Bottom of the lowest band, from local energies, in a base-centred orthorhombic lattice with space group Cmcm

A particle in the infinite continuum has H = −∇² + V, where

V = −0.8 C₁ + 0.8 C₂
C₁ = cos x cos y
C₂ = cos x sin y sin z

The coordinates are the phases bᵢ·r of the conventional cell's reciprocal basis, so ∇² = ∂x² + 0.75∂y² + 1.25∂z², with energies in units of ħ²b₁²/2m. Reciprocal vectors G = (h, j, l) have integer entries with h + j even, and |G|² = h² + 0.75j² + 1.25l². Bound the least energy E₀, which is measured from V's mean.

Bounds are rounded outwards (lower ones down, upper ones up). Percentages come from the printed numbers.

Term by term V ≥ −(0.8×1 + 0.8×1) = −1.6, and subdividing the cell proves V ≥ v = −1.14. To improve on E₀ ≥ −1.14, write H = (∇ + ∇S)†·(∇ + ∇S) + ε, with S real and periodic. Here ε = V + ∇²S − |∇S|² is the local energy of exp(−S). The first term is nonnegative and annihilates exp(−S), so min ε ≤ E₀ ≤ max ε (Barta).

Build S from C₁ and C₂. Each symmetrized wave C below has −∇²C = tC, so its coefficient in ∇Cᵢ·∇Cⱼ is that in CᵢCⱼ times (tᵢ + tⱼ − t)/2.

wave | t | size at most
C₁ | 1.75 | 1
C₂ | 3 | 1
C₃ = cos 2y | 3 | 1
C₄ = cos 2x | 4 | 1
C₅ = sin 2y sin z | 4.25 | 1
C₆ = cos 2z | 5 | 1
C₇ = cos 2x cos 2y | 7 | 1
C₈ = cos 2y cos 2z | 8 | 1
C₉ = cos 2x sin 2y sin z | 8.25 | 1
C₁₀ = cos 2x cos 2z | 9 | 1
C₁₁ = cos 2x cos 2y cos 2z | 12 | 1

C₁² = 1/4 + (1/4) C₃ + (1/4) C₄ + (1/4) C₇, so |∇C₁|² = 7/16 + (1/16) C₃ − (1/16) C₄ − (7/16) C₇
C₁C₂ = (1/4) C₅ + (1/4) C₉, so ∇C₁·∇C₂ = (1/16) C₅ − (7/16) C₉
C₂² = 1/8 − (1/8) C₃ + (1/8) C₄ − (1/8) C₆ − (1/8) C₇ + (1/8) C₈ − (1/8) C₁₀ + (1/8) C₁₁, so |∇C₂|² = 3/8 − (3/16) C₃ + (1/8) C₄ − (1/16) C₆ + (1/16) C₇ − (1/8) C₈ + (3/16) C₁₀ − (3/8) C₁₁

For S = s₁C₁ + s₂C₂, ε has mean −0.4375 s₁² − 0.375 s₂², and its terms include C₁ times −0.8 − 1.75 s₁ and C₂ times 0.8 − 3 s₂.

The coefficients −16/35 and 4/15 would make ∇²S cancel V. Tuned for a term-by-term estimate, S = −0.45 C₁ + 0.26 C₂ gives
ε = −0.11394375 − 0.0125 C₁ + 0.02 C₂ + 0.00001875 C₃ + 0.00420625 C₄ + 0.014625 C₅ + 0.004225 C₆ + 0.08436875 C₇ + 0.00845 C₈ − 0.102375 C₉ − 0.012675 C₁₀ + 0.02535 C₁₁.
The waves add up to at most 0.2888 in size, so E₀ ≥ −0.403.

Tuned for the true minimum, S = −0.37 C₁ + 0.25 C₂ gives
ε = −0.08333125 − 0.1525 C₁ + 0.05 C₂ + 0.0031625 C₃ + 0.00074375 C₄ + 0.0115625 C₅ + 0.00390625 C₆ + 0.0559875 C₇ + 0.0078125 C₈ − 0.0809375 C₉ − 0.01171875 C₁₀ + 0.0234375 C₁₁.
Subdivision proves −0.230 ≤ ε ≤ 0.16 everywhere.

Since min ε is concave in S, it can be maximized numerically, and then proved by subdivision. The listed waves join S in order of their terms' sizes in the last ε above. The shortfall is measured from the upper end of −0.115290 ≤ E₀ ≤ −0.115289, which Ritz's method and a Schur complement give in 701 fully symmetric functions (the ground state is positive, so it has that symmetry).

waves in S | rounded coefficients of C₁, C₂ | E₀ ≥ | relative shortfall | time
C₁ and C₂ | −0.37, 0.25 | −0.230 | 99% | 62 ms
+ C₇, C₉ | −0.44, 0.26 | −0.158 | 37% | 0.2 s
+ C₅, C₁₀, C₁₁ | −0.44, 0.26 | −0.138 | 20% | 0.4 s
+ C₃, C₄, C₆, C₈ | −0.44, 0.26 | −0.128 | 11% | 2.2 s
+ 11 more from the previous row's ε | −0.45, 0.27 | −0.1170 | 1.5% | 0.9 s
+ 22 more from the previous row's ε | −0.45, 0.27 | −0.11545 | 0.14% | 1.8 s

The dual of the first row minimizes the energy over densities subject only to the uncertainty relation ⟨−∇²⟩ ≥ (49/64) ⟨C₁⟩²/⟨7/16 + (1/16) C₃ − (1/16) C₄ − (7/16) C₇⟩ and those for other mixtures of C₁ and C₂. These means are uncertified:

mean of | relaxed density | ground state
C₁ | 0.36 | 0.22
C₂ | −0.14 | −0.06
−∇² | 0.17 | 0.11

Second-order perturbation theory gives −0.8²×(1/4)/1.75 − 0.8²×(1/8)/3 ≈ −0.1181, which is provably too low, by about 2.4% of |E₀|.